Inner projections for a two-electron quantum dot

Two electrons in ℝ² have H = ½(p₁² + p₂² + r₁² + r₂²) + V in oscillator units, with V = 5/r at distance r. In effective atomic units that is ω = 1/25. E is the second level with relative angular momentum 4 (a singlet) and an unexcited centre of mass.

Bounds are rounded outwards (lower ones down, upper ones up). Gaps come from the printed numbers.

Write the state as f(r) times the free r⁴ exp(−r²/4). On f, H = 6 + K + V, and means ⟨…⟩ have the weight r⁹ exp(−r²/2). Here Krᵏ = k rᵏ − k(k + 8) rᵏ⁻², so Kr = −9/r + r and Kr² = −20 + 2r². Its levels are 0, 2, 4, 6, … ⟨Krᵏ⟩ = 0 and ⟨r⟩ = μ = (315/128)√(π/2) ≈ 3.084328 give ⟨r⁻¹⟩ = (1/9)μ, ⟨r²⟩ = 10, ⟨r³⟩ = 11μ, ⟨r⁴⟩ = 120 and ⟨r⁵⟩ = 143μ.

Schwarz's inequality gives V ≥ |g⟩⟨g|/⟨g²/V⟩ for any g. Choosing g = (K − ε)f makes this weaker repulsion solvable: it lifts as many of K's levels above ε as the quadratic form G = ⟨fg⟩ + ⟨g²/V⟩ has negative directions. Try f = 1 − (1/10)r², with Kf = 2 − (1/5)r² and 1/V = r/5:
⟨f²⟩ = ⟨1 − (1/5)r² + (1/100)r⁴⟩ = 1 − 2 + 6/5 = 1/5
⟨rf²⟩ = ⟨r − (1/5)r³ + (1/100)r⁵⟩ = μ − (11/5)μ + (143/100)μ = (23/100)μ.
So G ≈ 0.14188(ε − 2)² − 0.20000(ε − 2), negative from 2.000 to 3.410. Hence E − 6 ≥ 3.409.

At ε = 3.558, one of two levels must be lifted:
f = 1 + 4.11r − 1.31r²
g = −36.99/r + 22.642 − 10.51338r + 2.04098r²
⟨fg⟩ ≈ −15.284168
⟨g²/V⟩ ≈ 15.284074.
G ≈ −0.000094 < 0, so E − 6 ≥ 3.558. Bazley's projection on 2, 3, 4, 8 and 16 of K's eigenfunctions gives 3.532, 3.5628, 3.5669, 3.56900 and 3.5691489.

Building f from the first n of 1, r, r², …, with Rayleigh–Ritz in the same, encloses E − 6. Gaps are relative to V's shift of this level, about 1.57.
n | lower | upper | gap | time
3 | 3.558 | 3.581 | 1.5% | 30 ms
4 | 3.56907 | 3.56919 | 0.0076% | 20 ms
6 | 3.56915833992 | 3.56915834086 | 6.0×10⁻⁸% | 20 ms
So 9.56915833992 ≤ E ≤ 9.56915834086.